The saturation field of the spin-(1, ½) XXZ ladder with unequal legs, and with single-ion anisotropy and biquadratic exchange

Each cell n ∈ ℤ has spins aₙ and bₙ of lengths 1 and ½ (ħ = 1), and

H = H₀ − h Sᶻ_total, with H₀ = Σₙ [aˣₙaˣₙ₊₁ + aʸₙaʸₙ₊₁ + 1.5 aᶻₙaᶻₙ₊₁ + 0.5 (bˣₙbˣₙ₊₁ + bʸₙbʸₙ₊₁) + 0.75 bᶻₙbᶻₙ₊₁ − 2 (aˣₙbˣₙ + aʸₙbʸₙ) − 3 aᶻₙbᶻₙ + 2 (aᶻₙ)² − (aₙ·aₙ₊₁)²].

Bracket h_sat, the least h at which the polarized state is a ground state.

Bounds and percentage ranges are rounded outwards (lower ends down, upper ends up), but values after ≈ are rounded to the nearest. Excesses come from the printed numbers.

The polarized state has ⟨H₀⟩ = 1.5 × 1 + 0.75 × 1/4 − 3 × 1/2 + 2 × 1 − 1 = 1.1875 per cell. A magnon (one spin lowered by a step) of momentum k costs an eigenvalue of h + T, where the Hermitian matrix T has

T_aa = −3.5 + 2 cos k, T_bb = 2.25 + 0.5 cos k, T_ab = −√2.

With u = cos k, det(h + T) = h² + 2.5uh − 1.25h + u² + 2.75u − 9.875. This is h² + 1.25h − 6.125 at k = 0 and h² − 3.75h − 11.625 at k = π. Over all k, the largest root in h occurs at k = π. Below it a magnon lowers the energy, so h_sat ≥ h₁ = (15 + √969)/8 ≈ 5.76610.

N magnons that change H₀ by E prove h_sat ≥ −E/N. A site named twice is lowered twice. On Bloch sums of the magnon pairs a₁a₁, a₁a₂, a₁a₃ and a₁a₄ with momentum 0, H₀ changes by [[−7, 4, 0, 0], [4, −6.5, 2, 0], [0, 2, −7, 2], [0, 0, 2, −7]], with lowest level at most −11.3474, so h_sat ≥ 5.6737, not yet above h₁. Each row below limits the span from the first magnon to the last, in sites ordered a₁, b₁, a₂, …, which cramps the larger N.

N | greatest span | states | momentum | mean span | h_sat ≥ | above h₁?
2 | 48 | 97 | 0 | 2.5 | 5.9345 | yes
3 | 24 | 600 | π | 11.2 | 5.8758 | yes
4 | 12 | 644 | 0 | 8.7 | 5.7113 | no
5 | 8 | 404 | π | 7.2 | 4.7475 | no
6 | 6 | 144 | 0 | 5.5 | 3.5833 | no

The two magnons favour a₁a₂ (37%), a₁a₁ (29%) and a₁a₃ (16%), with the rest spread over other configurations.

From above, H is the sum of the translates of

K = aˣ₁aˣ₂ + aʸ₁aʸ₂ + (3/2) aᶻ₁aᶻ₂ + (1/2) (bˣ₁bˣ₂ + bʸ₁bʸ₂) + (3/4) bᶻ₁bᶻ₂ − (aˣ₁bˣ₁ + aʸ₁bʸ₁) − (aˣ₂bˣ₂ + aʸ₂bʸ₂) − (3/2) (aᶻ₁bᶻ₁ + aᶻ₂bᶻ₂) + (aᶻ₁)² + (aᶻ₂)² − (a₁·a₂)² − h[(1/2) (aᶻ₁ + aᶻ₂ + bᶻ₁ + bᶻ₂)],

whose polarized state lies below all its states with 1, 2, 3 and 4 magnons beyond h ≈ 5.766, 6.289, 4.755 and 3.144 respectively (no larger number needs more than the highest of these), so h_sat ≤ 6.289. Longer runs of sites, and added terms that cancel between translates, give these upper bounds:

best cluster tried of each length | equal shares | best terms added | excess over 5.9345 | time
a₁…b₂ | 6.289 | 6.289 | 6.0% | 0.08 s
a₁…a₃ | 6.839 | 6.130 | 3.3% | 0.1 s
b₁…a₄ | 6.897 | 6.127 | 3.2% | 0.2 s
a₁…a₄ | 6.791 | 6.054 | 2.0% | 1 s

So 5.9345 ≤ h_sat ≤ 6.054, which exceeds h₁ by 2.9 to 5.0%. The lower bound comes from the row with N = 2 and greatest span 48, and the upper from the row a₁…a₄, by separate certificates that are not printed.

With coupling g on (aₙ·aₙ₊₁)², and 2, 3 and 4 magnons kept within spans of only 32, 16 and 10 sites, which can understate or hide their binding:

g | h₁ | reached at | from 2 to 4 magnons | best upper bound on b₁…a₄
−0.25 | (15 + √969)/8 ≈ 5.7661 | k = π | not needed | 5.7661
−0.5 | (15 + √969)/8 ≈ 5.7661 | k = π | not needed | 5.7661
−1.5 | (15 + √969)/8 ≈ 5.7661 | k = π | 6.8616 (N = 2) | 7.1618
−2 | (15 + √969)/8 ≈ 5.7661 | k = π | 7.9660 (N = 2) | 8.2743
−3 | (15 + √969)/8 ≈ 5.7661 | k = π | 10.3244 (N = 2) | 10.6155